The best shape of cluster for the Kondo lattice model on the tetragonal lattice at n = 1

Spin-½ electrons move on an infinite three-dimensional lattice. Each site i also has a localized spin ½, labelled i′. The bond vectors, in the lattice basis, are of two types:
  α (in the layers): (1,0,0), (0,1,0), with t = 1
  β (between layers): (0,0,1), with t = 0.3
Each site has six bonds.

  H = −Σ_bonds t T_ij + Σ_sites J_K S_i·S_i′,

with T_ij = Σ_σ (c†_iσ c_jσ + h.c.) and S_i the spin at i. Here J_K = 2. There is n = 1 electron per site, and e is the ground-state energy per site.

Which of these clusters of five sites gives the highest lower bound on e? Sites are named by position, so 100 is the site at (1,0,0).
  (a) 000 001 002 003 010
  (b) 001 010 011 021 111
  (c) 000 001 010 011 100
  (d) 000 001 010 100 110

Bounds are rounded outwards (lower ones down, upper ones up). Gaps come from the printed numbers.

Averaging a ground state over the lattice's symmetries keeps its energy and gives equivalent terms equal means. So if a cluster operator h has the same total coefficient, for each type of term, as one cell of H, then e = ⟨h⟩, which is at least the lowest level λ of h over all sectors of particle number and Sᶻ. Particle–hole symmetry makes a chemical potential unnecessary. A cluster's means refer to the lowest state of h, or to a mixture if there are several. A cell has two α bonds and one β bond, so with the sites numbered as listed, equal weights are:
cluster | bonds | shape | weight of a bond (α, β) | of a site
(a) | α 15, β 12 23 34 | path | 2, 1/3 | 1/5
(b) | α 13 34 35, β 23 | star | 2/3, 1 | 1/5
(c) | α 13 15 24, β 12 34 | 4-ring, one dangling site | 2/3, 1/2 | 1/5
(d) | α 13 14 35 45, β 12 | 4-ring, one dangling site | 1/2, 1 | 1/5

Upper bounds come from trial states. Uncorrelated sites, filled at random so as to minimize just the on-site terms, have energy −1.5. A Fermi sea among frozen local spins (hardly any net spin) gives e ≤ −1.7944. Separate rods holding 1/2 of the bonds, in matrix-product states of bond dimension 120, give e ≤ −1.9873. A gap is the distance from a lower bound to −1.9873, relative to the energy −1.5 + 1.9873 = 0.4873 gained over the uncorrelated sites.

N lists the particle numbers in one optimal mixture, with uncertified probabilities.
cluster | equal weights | optimized weights | gap | N | seconds
(a) | −4.9553 | −4.1647 | 447% | 4 (0.530), 5 (0.469), others (0.001) | 14
(b) | −3.1915 | −2.6276 | 131% | 2 (0.07), 3 (0.06), 4 (0.13), 5 (0.48), 6 (0.13), 7 (0.06), 8 (0.07) | 2
(c) | −3.5645 | −3.0776 | 224% | 5 (0.796), 6 (0.197), others (0.007) | 7
(d) | −2.9293 | −2.7944 | 166% | 5 | 2

Cluster (b) is best after optimization, while with equal weights (d) is best. More bonds do not settle it: (c) has 5, against 4 in (b). Reweighting helps (a) most, by 0.7906.

The weights of (a) round to
  h = −2 T_15 − 0.3 T_12 + 1.73 S_1·S_1′ + 0.27 S_5·S_5′.
With 0, 1, 2, … electrons the lowest levels are about 0.00, −2.78, −4.164, −4.165, −4.165, −4.165, −4.165, −4.165, −4.164, −2.78, 0.00. The proved minimum gives e ≥ −4.1647.

The weights of (d) round to
  h = −1.29(T_13 + T_14)/2 − 0.71(T_35 + T_45)/2 − 0.3 T_12 + 1.29 S_1·S_1′ + 0.26(S_3·S_3′ + S_4·S_4′)/2 + 0.45 S_5·S_5′.
The levels are about 0.00, −1.60, −2.39, −2.70, −2.773, −2.794, −2.773, −2.70, −2.39, −1.60, 0.00. The proved minimum gives e ≥ −2.7944.

For (b), h is the sum over rows of the coefficient times the average of the operators.
operators | equal share | mean at equal shares (uncertified) | optimized coefficient, rounded
S_i·S_i′, total 2:
  S_1·S_1′, S_4·S_4′, S_5·S_5′ | 3/5 | −0.47 | 0
  S_2·S_2′ | 1/5 | −0.71 | 0
  S_3·S_3′ | 1/5 | −0.09 | 2
The terms that leave no choice add −2(T_13 + T_34 + T_35)/3 − 0.3 T_23.
The levels are about 0.00, −2.16, −2.628, −2.628, −2.628, −2.628, −2.628, −2.628, −2.628, −2.16, 0.00. The proved minimum gives e ≥ −2.6276. Equal weights let ⟨S_3·S_3′⟩ exceed ⟨S_2·S_2′⟩ by 0.62, and the optimum brings both to about −0.29.

The gap 0.6403 of (b) splits among the terms of H by the difference of their uncertified means:
term | coefficient per site | mean in the bound | in the best trial state | part of the gap
T_ij on α bonds | −2 | 0.963 | 0.456 | 1.014
T_ij on β bonds | −0.3 | 0.433 | 0.000 | 0.130
S_i·S_i′ | 2 | −0.286 | −0.538 | −0.504

Two shapes can share H, each adding its own λ. Pairing (b) with (d) gains nothing at this precision. No other pair was tried.

Result: −2.6276 ≤ e ≤ −1.9873, a gap of 131%. The lower bound comes from cluster (b), as worked above. The best mean-field energy found, −1.7944, is too high by 0.1929 to 0.8332.

With J_K set to zero, the optimized bounds become (a) −4.0448, (b) −2.3861, (c) −2.8914 and (d) −2.4243, so the lead is unchanged.